One qubit and two modes with transverse and longitudinal coupling

With Pauli matrices X, Y, Z and untruncated oscillators a and b, in units of a's quantum,
H = 1.5Z + a†a + b†b + 0.5X(a + a†) + Z(b + b†).
Bound the ground energy E from below, by sums of squares and by constraints on the ground state's moments.

Bounds are rounded outwards (lower ones down, upper ones up). Gaps and percentages come from the printed numbers, unless stated otherwise.

H is real and commutes with Z(−1)^(a†a). A Ritz state with up to 12 quanta gives E ≤ −2.53444921, which is S ≈ 1.03 below the uncoupled level at −1.500. Dropping the squares A†A with A = 0.5X + a and A†A with A = Z + b leaves −1.25 + 1.5Z, so E ≥ −2.7500, a gap of 0.21 S.

Any other squares A†A may be dropped too, if what remains acts on the qubit alone. Letting A combine a, a†, b, b† and qubit operators of the same symmetry gives −2.5675, closing 85% of that gap. Further terms in A, the best pair first, with the runners-up in brackets:
iYb and iYb†: −2.5433, 96% closed (in their place, the pair with iYa would reach about −2.5433 and that with Xb −2.5447).
Xb and Xb†: −2.53476, 99.9% closed (in their place, the pair with Za would reach about −2.54133 and that with Xa −2.54187).

Pruned and rounded, such a certificate is H = R + Σ Qᵢⱼvᵢ†vⱼ, with Q positive semidefinite and given by its lower triangle:
v = (X, iY, a, a†, iYb, iYb†),
Q = [1.77; −0.75, 0.739; 0.292, −0.123, 0.971; 0.208, −0.123, 0, 0.029; −0.964, −0.021, −0.002, −0.083, 0.991; −0.036, 0.021, −0.083, −0.002, 0, 0.008].
v = (b),
Q = [0.001].
Expanding reproduces H's terms with oscillators, here up to adjoints:
Xa: 0.292 + 0.208 = 0.5
Zb: 0.964 + 0.036 = 1
a†a: 0.971 + 0.029 = 1
b†b: 0.991 + 0.008 + 0.001 = 1
b: −0.021 + 0.021 = 0
iYa: 0.123 − 0.123 = 0
iYab: 0.083 − 0.083 = 0
iYb†a: 0.002 − 0.002 = 0
What remains is R = −2.546, so E ≥ −2.546. This short version closes 95% of the first gap.

Allowing every A that is linear in the oscillators is the same as minimizing ⟨H⟩ over moments of degree 2 with all ⟨A†A⟩ ≥ 0, and gives −2.534508. An eigenstate also has ⟨[H, O]⟩ = 0, which that optimum violates. For example, with shares from unrounded bounds:
[H, Xa] = −0.5 − Xa + 3iYa + 2i(Yab + Yb†a) has the mean 9.1e-4. Imposed alone, it closes under 1% of what is left.
[H, iYa] = −0.5Z + 3Xa − iYa − Za² − Za†a + 2(Xab + Xb†a) has the mean −6.0e-4. Imposed alone, it closes under 1% of what is left.
A ground state has ⟨O†[H, O]⟩ ≥ 0 as well, since O cannot lower its energy. The cases that limit the fourth moments are
O = a²: ⟨Xa†²a + 2a†²a²⟩ ≤ 0.
O = ab: ⟨Za†b†a + 0.5Xa†b†b + 2a†b†ab⟩ ≤ 0.
O = b²: ⟨2Zb†²b + 2b†²b²⟩ ≤ 0.

In the table O runs over the products whose commutator fits the degree, and ⟨Oᵢ†[H, Oⱼ]⟩ is a positive matrix.
constraints | moments | lower bound | gap/S | time
degree 2: squares | 17 | −2.534508 | 5.7e-5 | 10 ms
and [H, O] | 17 | −2.534502 | 5.1e-5 | 10 ms
and O†[H, O] | 17 | −2.534502 | 5.1e-5 | 20 ms
degree 4: squares alone | 75 | −2.534508 | 5.7e-5 | 30 ms
and O†[H, O] for O = a², ab, b² | 75 | −2.5344535 | 4.2e-6 | 40 ms
and [H, O] | 75 | −2.5344523 | 3.0e-6 | 40 ms
and O†[H, O] | 75 | −2.53444922* | 9.7e-9 | 60 ms
*Proved, but the solver was too inaccurate to tell whether these constraints give more.
Squares of degree 4 alone gain nothing, as their quartic terms cannot cancel. The solver's residuals are bounded with the ground state's ‖aᵏψ‖ ≤ 0.5ᵏ and ‖bᵏψ‖ ≤ 1, which follow from taking those powers for O. Maximizing ⟨H⟩ under the last row's constraints gives E ≤ −2.5344488 with no trial state.

With ⟨H⟩ held below the Ritz bound, the sixth row encloses these moments of the equal mixture of ground states:
moment | first row's optimum (uncertified) | proved
⟨Z⟩ | −0.990 | [−0.9899, −0.9898]
⟨Xa⟩ | −0.071 | [−0.0714, −0.0713]
⟨Zb⟩ | −0.982 | [−0.9825, −0.9824]
⟨a²⟩ | 0.036 | [0.0356, 0.0357]
⟨a†a⟩ | 0.006 | [0.0063, 0.0064]
⟨b†b⟩ | 0.980 | [0.9801, 0.9802]